Using the spin of an open shell in a 2-RDM bound: 5 electrons in 5 orbitals of the radical CC1[CH][SiH2]1

The radical C₃H₇Si (SMILES CC1[CH][SiH2]1, with its heavy atoms numbered from the left). Bond lengths in Å: C2–C3 1.45; C2–Si 2.05. We keep 5 electrons in 5 localized ROHF/6-31G orbitals of the doublet, and freeze the other 34. Filled in the mean field: 1 = σ(C2–C3), 2 = σ(C2–Si). Half filled: 3 = sp(C3). Empty: 4 = σ*(C2–Si), 5 = σ*(C2–C3).

H = Σ h_pq E_pq + ½ Σ (pq|rs)(E_pq E_rs − δ_qr E_ps), where E_pq = a_p†a_q + b_p†b_q, and a and b annihilate up and down electrons. Our bounds are for this finite model, defined by these rounded integrals, with h_pq = h_qp, (pq|rs) = (qp|rs) = (rs|pq) and all others zero. Repulsion integrals under 15 were replaced by their mean field. All energies are in millihartree.
h11 = −2688, h22 = −2025, h33 = −1752, h44 = −1448, h55 = −1655, h12 = −201, h13 = 30, h14 = −60, h15 = −21, h23 = 128, h24 = −248, h25 = −59, h34 = −113, h35 = 34, h45 = −26
(11|11) = 699, (11|22) = 411, (11|33) = 428, (11|44) = 371, (11|55) = 637, (22|22) = 467, (22|33) = 303, (22|44) = 415, (22|55) = 413, (33|33) = 480, (33|44) = 273, (33|55) = 430, (44|44) = 408, (44|55) = 379, (55|55) = 633
(12|12) = 28, (13|13) = 30, (14|14) = 16, (15|15) = 146, (23|23) = 35, (24|24) = 106, (25|25) = 18, (34|34) = 15, (35|35) = 28, (45|45) = 18
(11|12) = 19, (11|13) = −18, (11|14) = 26, (11|23) = −42, (11|24) = 97, (11|25) = 16, (11|34) = 40, (11|35) = −28, (22|12) = 34, (22|13) = −19, (22|14) = 17, (22|15) = 50, (22|23) = 25, (22|24) = 69, (22|25) = 26, (22|34) = 16, (22|45) = 19, (33|13) = 27, (33|15) = −79, (33|23) = −70, (33|34) = 32, (44|12) = 24, (44|13) = −18, (44|15) = 59, (44|23) = 29, (44|24) = 53, (44|25) = 19, (55|12) = 20, (55|13) = −21, (55|14) = 24, (55|23) = −38, (55|24) = 104, (55|34) = 44, (55|35) = −16
(12|14) = 16, (12|45) = 18, (13|15) = −26, (15|23) = 40, (15|24) = 56, (15|35) = −21, (24|34) = 28

How cheaply can we narrow the window on the energy E of the lowest doublet, and how much comes from its spin alone? The variational 2-RDM (two-electron reduced density matrix) lower bound, or bootstrap, is a semidefinite program. Its unknowns are the one- and two-body moments (expectation values), and it minimizes ⟨H⟩ under conditions that the true state meets. The moments that it finds, the minimizer, need not be those of any state. They can be taken real, and averaged over spin rotations. For an open shell, averaging over rotations makes the program smaller but the bound weaker. We start with the sum rules ⟨N⟩ = 5, ⟨E_pq N⟩ = 5⟨E_pq⟩ and ⟨S²⟩ = ¾, and with ⟨O†O⟩ ≥ 0 for every O that removes two electrons (the P condition), adds two (Q) or moves one (G). Our plan from the start is to take the state with Sz = S in place of the average over rotations. In the first step we compare that with some cheap conditions, and then we set a target for the gap. At each later step we try further conditions, going on to larger ones, up to a limit, if none gains much. We shortlist them by their results, and from that list keep the cheapest that meets the target, or else the cheapest that gains at least nine tenths as much as the best.

For orbital 1, say, α1 = a1†a1, β1 = b1†b1, α1′ = 1 − α1, n1 = E11, m1 = 2 − n1, q1 = n1 − 1, S1 is its spin, and z1, s1 and d1 project on zero, single and double occupation. A configuration lists the number of electrons in each orbital. The upper bound comes from a trial state, here the lowest doublet eigenvector, at −7060.066. Its main configurations, with their weights rounded down, are 22100 97.4%, 20120 1.2%, 02102 0.45%, 11111 0.31%, 21020 0.20%, 11201 0.14%. Numbers are computed in floating point unless they are called proved. Proved bounds are rounded outwards. Unproved energies and gains can be off by 1 in their last digit, as we round them so that they add up. Working uses the printed numbers, an expectation value given without working uses the unrounded moments, and a 0 may be a small number rounded.

Step 1. P, Q and G give −7062.936, which leaves a gap of 2.870. We show a few of the moments, rounded, in units of 10⁻⁴. We mostly pick ones that differ a lot from the trial state's, or that a test below depends on.
moment | meaning | trial state | minimizer
d5 | σ*(C2–C3) doubly occupied | 51 | 61
m2n4 | holes in σ(C2–Si) times electrons in σ*(C2–Si) | 600 | 680
S2·S3 | spin correlation of σ(C2–Si) and sp(C3) | 0 | −44
S3·S4 | spin correlation of sp(C3) and σ*(C2–Si) | 0 | 39
S3·S5 | spin correlation of sp(C3) and σ*(C2–C3) | 0 | 27
E32m2 | an electron from σ(C2–Si) to sp(C3), times holes in σ(C2–Si) | −52 | −14
E51E32 | electrons from σ(C2–C3) to σ*(C2–C3) and from σ(C2–Si) to sp(C3) | −518 | −683
Against the trial state, the minimizer changes the terms of H that move no electrons by +5.20. Among the others, it saves most on moving two electrons from σ(C2–C3) and σ(C2–Si) to sp(C3) and σ*(C2–C3) (−1.32), then two electrons from σ(C2–C3) and σ(C2–Si) to σ*(C2–Si) and σ*(C2–C3) (−1.19), then an electron from σ(C2–Si) to sp(C3) (−0.92).

In this step we search separately for inequalities that involve the total spin, and reserve up to two numbered tests for them, even if other kinds of test promise more. To find the other numbered tests, we scan thousands of simple inequalities and equations at the minimizer, and pick a few that it breaks, favouring short ones with a large estimated gain. For contrast, we sometimes add one that it meets.

(1) While sp(C3) holds one electron, the other orbitals have spin 0 or 1, to make ½ in all. Then S3·S = ½(S² + S3² − (S − S3)²) is ¾ or −¼. So S3·S ≤ ¾ s3.
⟨S3·S⟩ = ⟨¾ s3 + S1·S3 + S2·S3 + S3·S4 + S3·S5⟩ = ¾(9941) + (−6) + (−44) + 39 + 27 ≈ 7472
⟨¾ s3 − S3·S⟩ = ¾(9941) − 7472 = −16.25, which is impossible. The trial state gives 0.3.

(2) W = 5 S1·S5 − 3 S3·S5 vanishes unless σ*(C2–C3) has an unpaired electron. If only orbital 1 has one too, W ≥ −15/4, and if only 3 has, W ≥ −¾. If both have, W is ½ in the quartet and −4 or 3 in the doublets. So W ≥ −4 s5.
⟨4 s5 + 5 S1·S5 − 3 S3·S5⟩ = 4(56) + 5(−42) − 3(27) = −67, which is impossible. The trial state gives 31. Mixing in 67/98 ≈ 68% of the trial state would repair it, so alone it can close at most that much of the gap.

Erdahl's T1 condition is ⟨O†O + OO†⟩ ≥ 0 for any sum O of products of three annihilators. The three-body terms cancel.
(3) This tests the amplitude for moving an electron from σ(C2–Si) to sp(C3) with the T1 operators u = a2b2a4 and v = a2b3a4, writing (u,v) for ⟨u†v + vu†⟩.
(u,u) = ⟨α2β2α4 + α2′β2′α4′⟩ = ⟨½ n4 + z2 − ½ m2n4⟩ = ½(387) + 156 − ½(680) = 9.5
(v,v) = ⟨α2β3α4 + α2′β3′α4′⟩ = ⟨¼ m2 + ¼ n4 − ¼ m2q3 − ¼ m2n4 + ¼ q3n4 − ⅓ S2·S3 + ⅓ S2·S4 − ⅓ S3·S4⟩ = ¼(364) + ¼(387) − ¼(−27) − ¼(680) + ¼(−77) − ⅓(−44) + ⅓(−24) − ⅓(39) ≈ −1.1, which is already impossible
(u,v) = ⟨−b3†b2α2′ + b3†b2α4⟩ = ⟨−½ E32m2 + ⅓ E32n4 + ⅙ E42E34⟩ = −½(−14) + ⅓(−118) + ⅙(44) = −25
For O = u + v, (O,O) = 9.5 + (−1.1) + 2(−25) ≈ −42, which is impossible. The trial state gives 3.4.

T2 is like T1, but for products of a creator followed by two annihilators. T2′ extends T2 by letting each of its two squares add its own single annihilators, on any of the same orbitals, to O. Braces limit O to some orbitals. Three sets in braces give the orbitals for each of O's three factors. Doublet or quartet limits O to that spin. We can ask that a few orbitals have a positive reduced density matrix, with only the electron numbers and spins that the other orbitals can complete. Its higher moments are new unknowns, shared with any other condition on those orbitals.
A condition's cost is its number of Lagrange multipliers: one for an equation or inequality, and r(r + 1)/2 for each spin block with r rows, which makes 1000 for P, Q and G. Its least eigenvalue is that of its matrix at the current minimizer, in the moments' units, with a row for each distinct product of operators. Its gain is the rise in the bound when we add it and solve again. A density matrix has a row for each allowed state. Higher moments are chosen to make the least eigenvalue as large as possible, even where kept conditions share them.
Instead of averaging over rotations, we can take the member |ψ⟩ of the multiplet with Sz = S. Its up and down moments are then separate unknowns, the sum rules say that N↑ − 3, N↓ − 2 and S₊ = Σ a_p†b_p annihilate it, and each block has one change in Sz instead of one spin.
To search for good orbitals for a type of condition, we estimate the gains of many choices, solve with up to three of the most promising, and list the best. Other candidates may just take the orbitals of a numbered test. In all we solve with 16 conditions, and list 11.
condition | cost | least eigenvalue | gain
(2) alone | 1 | – | 0.072
(1) alone | 1 | – | 0.112
(1) for every choice of orbitals | 5 | – | 0.114
(2) for every choice of orbitals | 60 | – | 0.161
(3) for every choice of orbitals | 60 | – | 0.324
T2′ on {3,4} | 81 | −38 | 0.057
density matrix of {2,3,4} | 103 | −4.7 | 0.680
density matrices of {1,3,5} and {2,3,4} | 206 | −4.7 | 1.157
quartet T2 on {1,2,3,4,5}†{1,3,4}{2,3,4} | 465 | −46 | 0.911
density matrix of {1,2,3,4} | 750 | −2.0 | 1.833
P, Q and G for Sz = S | 2795 | – | 1.941
Taking Sz = S gains most in this table, but we put a low cap on the others' cost. Adding all of T1 instead would gain 2.257 at a cost of 875. As planned, we take Sz = S from now on, and the gap falls to 0.929. We set a target of 0.1.

Step 2. The unit is now 10⁻⁵.
moment | meaning | trial state | minimizer
d5 | σ*(C2–C3) doubly occupied | 506 | 556
m1n5 | holes in σ(C2–C3) times electrons in σ*(C2–C3) | 2474 | 2677
n4n5 | electrons in σ*(C2–Si) times electrons in σ*(C2–C3) | 363 | 815
α3 − β3 | spin density of sp(C3) | 99571 | 99457
α4 − β4 | spin density of σ*(C2–Si) | 7 | 76

The negative eigenvalues of the whole T1 matrix, over spin orbitals, add up to −2039 in those units, with most weight on products of the orbitals 245 (11%), 125 (10%), 124 (10%) and 145 (9%). Those of T2 add up to −9585, led by 2†15 (6%), 4†15 (6%), 5†24 (6%) and 1†24 (5%).

(4) In a doublet, the spins of σ(C2–C3) and sp(C3) are correlated equally along every axis, since S1·S3 − 3 S1z S3z has spin 2, which can't couple ½ to ½.
⟨S1·S3 − 3 S1z S3z⟩ = ⟨½ α1′α3 − ½ β1′α3 − ½ α1′β3 − a1†b3†b1a3 + ½ β1′β3⟩ = ½(771) − ½(785) − ½(162) − 19 + ½(128) = −43, which is impossible.

(5) The spin of σ(C2–C3) can couple to σ*(C2–C3) only while that holds one electron, and S1·S5 is −¾ in a singlet and ¼ in a triplet. So S1·S5 ≥ −¾ s5.
⟨¾ s5 + S1·S5⟩ = ¾(488) + (−347) = 19, so it holds. The trial state gives 37.

(6) X = α1′ + β5 − α5 takes integer values, so X(X − 1) ≥ 0.
⟨½X(X − 1)⟩ = ⟨α5 − α1′α5 + α1′β5 − α5β5⟩ = 820 − 797 + 513 − 556 = −20, which is impossible. The trial state gives 6.1. So alone it can close at most 20/26.1 ≈ 77% of the gap.

(7) This tests the amplitude for moving a pair from σ(C2–C3) to σ(C2–Si) with the T1 operators u = a1b1a5 and v = a2b2a5.
(u,u) = ⟨α1β1α5 + α1′β1′α5′⟩ = ⟨α5 + α1′β1′ − α1′α5 − β1′α5⟩ = 820 + 563 − 797 − 593 = −7, which is already impossible
(v,v) = ⟨α2β2α5 + α2′β2′α5′⟩ = ⟨α5 + α2′β2′ − α2′α5 − β2′α5⟩ = 820 + 1359 − 165 − 312 = 1702
(u,v) = ⟨a2†b2†b1a1⟩ = 331
For O = 6u − v, (O,O) = 36(−7) + 1702 − 12(331) = −2522, which is impossible. The trial state gives 484.

Spin-resolved P, Q and G count only the part of O|ψ⟩ whose spin equals its Sz = M ≥ 0. With O′ = [S₊, O] and O″ = [S₊, O′], its squared norm is ⟨O†O⟩ − ⟨O′†O′⟩/(2M + 2) + ⟨O″†O″⟩/(2(2M + 2)(2M + 3)). The quadrupole sum rules say that all two-body operators of spin 2 have zero expectation in a doublet.
We solve with 15 conditions, and list 12.
condition | cost | least eigenvalue | gain
(6) alone | 1 | – | 0.007
density matrix of {1,5} | 26 | – | 0.008
quadrupole sum rules | 55 | – | 0.089
(7) for every choice of orbitals | 60 | – | 0.095
T1 on {1,2,5} | 92 | −72 | 0.130
T1 on {5}{1,2}{1,4,5} | 168 | −77 | 0.144
spin-resolved Q | 380 | −14 | 0.013
spin-resolved P | 380 | −17 | 0.013
T2 on {2,4,5}†{1}{1,4,5} | 504 | −74 | 0.117
T2′ on {4,5}†{5}{1,2,5} | 526 | −77 | 0.077
density matrices of {1,2,5}, {1,3,5} and {1,4,5} | 615 | – | 0.369
spin-resolved G | 1600 | −33 | 0.065
We keep the density matrices of {1,2,5}, {1,3,5} and {1,4,5}, and the gap falls to 0.560.

Step 3.
moment | meaning | trial state | minimizer
m1n5 | holes in σ(C2–C3) times electrons in σ*(C2–C3) | 2474 | 2590
n4n5 | electrons in σ*(C2–Si) times electrons in σ*(C2–C3) | 363 | 671
α2 − β2 | spin density of σ(C2–Si) | 354 | 390
α3 − β3 | spin density of sp(C3) | 99571 | 99488
E41E52 | electrons from σ(C2–C3) to σ*(C2–Si) and from σ(C2–Si) to σ*(C2–C3) | 4707 | 3607

The negative eigenvalues of T1 add up to −1339, led by 124 (13%), 245 (11%), 125 (10%) and 145 (10%). Those of T2 add up to −6002, led by 5†24 (6%), 1†24 (5%), 2†15 (5%) and 4†15 (5%).

(8) This tests the amplitude for moving two electrons from σ(C2–Si) and σ*(C2–Si) to σ(C2–C3) and σ*(C2–C3) with the T1 operators u = a1b1a5 and v = a1b2a4.
(u,u) = ⟨α1β1α5 + α1′β1′α5′⟩ = ⟨α5 + α1′β1′ − α1′α5 − β1′α5⟩ = 830 + 550 − 783 − 567 = 30
(v,v) = ⟨α1β2α4 + α1′β2′α4′⟩ = ⟨α4 + α1′β2′ − α1′α4 − β2′α4⟩ = 1792 + 270 − 204 − 1587 = 271
(u,v) = ⟨a5†b1†b2a4⟩ = −151
For O = 3u + v, (O,O) = 9(30) + 271 + 6(−151) = −365, which is impossible. The trial state gives 113. So alone it can close at most 365/478 ≈ 76% of the gap.

(9) In a doublet, the spins of σ*(C2–Si) and σ*(C2–C3) are correlated equally along every axis, since S4·S5 − 3 S4z S5z has spin 2, which can't couple ½ to ½.
⟨S4·S5 − 3 S4z S5z⟩ = ⟨−½ α4α5 + ½ β4α5 + ½ α4β5 − a4†b5†b4a5 − ½ β4β5⟩ = −½(185) + ½(171) + ½(165) − 24 − ½(150) = −23.5, which is impossible.

We solve with 13 conditions, and list 11.
condition | cost | least eigenvalue | gain
(8) alone | 1 | – | 0.018
(8) with any coefficients | 3 | −42 | 0.018
quadrupole sum rules | 55 | – | 0.057
T1 on {5}{1,2}{1,4,5} | 168 | −75 | 0.072
T2 on {4,5}†{5}{1,2} | 176 | −28 | 0.011
spin-resolved P | 380 | −9.3 | 0.006
spin-resolved Q | 380 | −7.3 | 0.005
T2′ on {5}†{1,2}{4,5} | 440 | −32 | 0.015
T1 on {1,2,5}{1,2,5}{2,4,5} | 482 | −89 | 0.110
density matrices of {1,2,3}, {1,2,4} and {2,3,4} | 615 | – | 0.147
spin-resolved G | 1600 | −16 | 0.025
We keep the density matrices of {1,2,3}, {1,2,4} and {2,3,4}, and the gap falls to 0.413.

Step 4.
moment | meaning | trial state | minimizer
m1n4 | holes in σ(C2–C3) times electrons in σ*(C2–Si) | 487 | 613
n4n5 | electrons in σ*(C2–Si) times electrons in σ*(C2–C3) | 363 | 493
α3 − β3 | spin density of sp(C3) | 99571 | 99517
α4 − β4 | spin density of σ*(C2–Si) | 7 | 32
E41E52 | electrons from σ(C2–C3) to σ*(C2–Si) and from σ(C2–Si) to σ*(C2–C3) | 4707 | 3897
Against the trial state, the minimizer changes the terms of H that move no electrons by +1.23. Among the others, it saves most on moving two electrons from σ(C2–C3) and σ(C2–Si) to σ*(C2–Si) and σ*(C2–C3) (−0.44), then a pair from σ(C2–C3) to σ*(C2–C3) (−0.25), then a pair from σ(C2–Si) to σ*(C2–Si) (−0.19).

The negative eigenvalues of T1 add up to −668, led by 124 (13%), 245 (11%), 125 (11%) and 145 (7%). Those of T2 add up to −3052, led by 5†24 (5%), 1†24 (5%), 2†15 (4%) and 4†15 (4%).

(10) In a doublet, the spins of σ(C2–Si) and σ*(C2–Si) are correlated equally along every axis, since S2·S4 − 3 S2z S4z has spin 2, which can't couple ½ to ½.
⟨S2·S4 − 3 S2z S4z⟩ = ⟨½ α2′α4 − ½ β2′α4 − ½ α2′β4 − a2†b4†b2a4 + ½ β2′β4⟩ = ½(1508) − ½(1586) − ½(1342) − 156 + ½(1719) = −6.5, which is impossible.

We solve with 18 conditions, and list 12. From a long list like this one we also drop some at random, but never the best of all.
condition | cost | least eigenvalue | gain
quadrupole sum rules | 55 | – | 0.026
T1 on {1,2}{4,5}{4,5} | 116 | −34 | 0.023
spin-resolved P | 380 | −5.1 | 0.002
spin-resolved Q | 380 | −4.3 | 0.002
T2 on {1,2,3}†{1}{4,5} | 384 | −10 | 0.003
density matrices of {1,3,4}, {2,3,5} and {2,4,5} | 615 | – | 0.009
T1 on {1,2,4,5} | 620 | −42 | 0.043
T2 on {3,4,5}†{1,2}{4,5} | 1488 | −27 | 0.021
spin-resolved G | 1600 | −11 | 0.017
all of T1 | 2660 | −61 | 0.230
T2 on {1,2,3,4,5}†{1,5}{1,2,5} | 3320 | −34 | 0.033
T2′ on {1,2,4,5}†{1,4,5}{1,4,5} | 3348 | −30 | 0.029
We keep all of T1, and the gap falls to 0.183.

Step 5.
moment | meaning | trial state | minimizer
m1 | holes in σ(C2–C3) | 1567 | 1601
s3 | sp(C3) singly occupied | 99576 | 99550
α2 − β2 | spin density of σ(C2–Si) | 354 | 369
α3 − β3 | spin density of sp(C3) | 99571 | 99541
E51E42 | electrons from σ(C2–C3) to σ*(C2–C3) and from σ(C2–Si) to σ*(C2–Si) | −11089 | −11419

The whole T1 matrix has hardly any negative part. The negative eigenvalues of T2 add up to −256, led by 4†24 (9%), 5†15 (9%), 2†24 (5%) and 1†15 (4%).

We solve with 10 conditions, and list 9.
condition | cost | least eigenvalue | gain
quadrupole sum rules | 55 | – | 0.006
density matrix of {1,3,4} | 205 | – | 0.000
spin-resolved P | 380 | −0.57 | 0.000
spin-resolved Q | 380 | −0.73 | 0.000
T1 on {1,2,4,5} | 620 | 0.18 | 0.000
density matrices of {1,3,4}, {2,3,5}, {2,4,5} and {3,4,5} | 820 | – | 0.000
spin-resolved G | 1600 | −1.3 | 0.001
T2 on {2,4,5}†{3,4,5}{1,2,3,4,5} | 8946 | −4.7 | 0.004
T2 on {1,2,3,4,5}†{2,4,5}{1,3,4,5} | 23240 | −17 | 0.108
The last addition has cut the gain of T1 on {1,2,4,5} from 0.043 to 0.000. We keep T2 on {1,2,3,4,5}†{2,4,5}{1,3,4,5}, and the gap falls to 0.075.

That meets the target. All three spin-resolved conditions and the quadrupole sum rules, in place of our additions, would leave 0.784. Leaving out each addition in turn would lose 0.001, 0.001, 0.017 and 0.108. So all of T1, the costliest that the target can spare, could now be dropped, which would save 2660 and leave a gap of 0.092. For comparison, P, Q and G for Sz = S would leave 0.186 with all of T1 at a cost of 2660, or 0.002 with all of T2′ at a cost of 36960.

For the conditions that we kept, the Lagrange multipliers write H as a constant plus terms with nonnegative expectation values (a sum-of-squares certificate, too long to print). Rounding them and the trial state, checking in exact arithmetic and rounding the result outwards proves −7060.142 ≤ E ≤ −7060.066.
Evaluating the certificate in the trial state shows where the remaining gap is, rounded so as to add up: 0.001 in P, 0.005 in Q, 0.044 in G, 0.001 in the density matrices of {1,2,5}, {1,3,5} and {1,4,5}, 0.004 in all of T1 and 0.020 in T2 on {1,2,3,4,5}†{2,4,5}{1,3,4,5}. The other condition has under 0.001.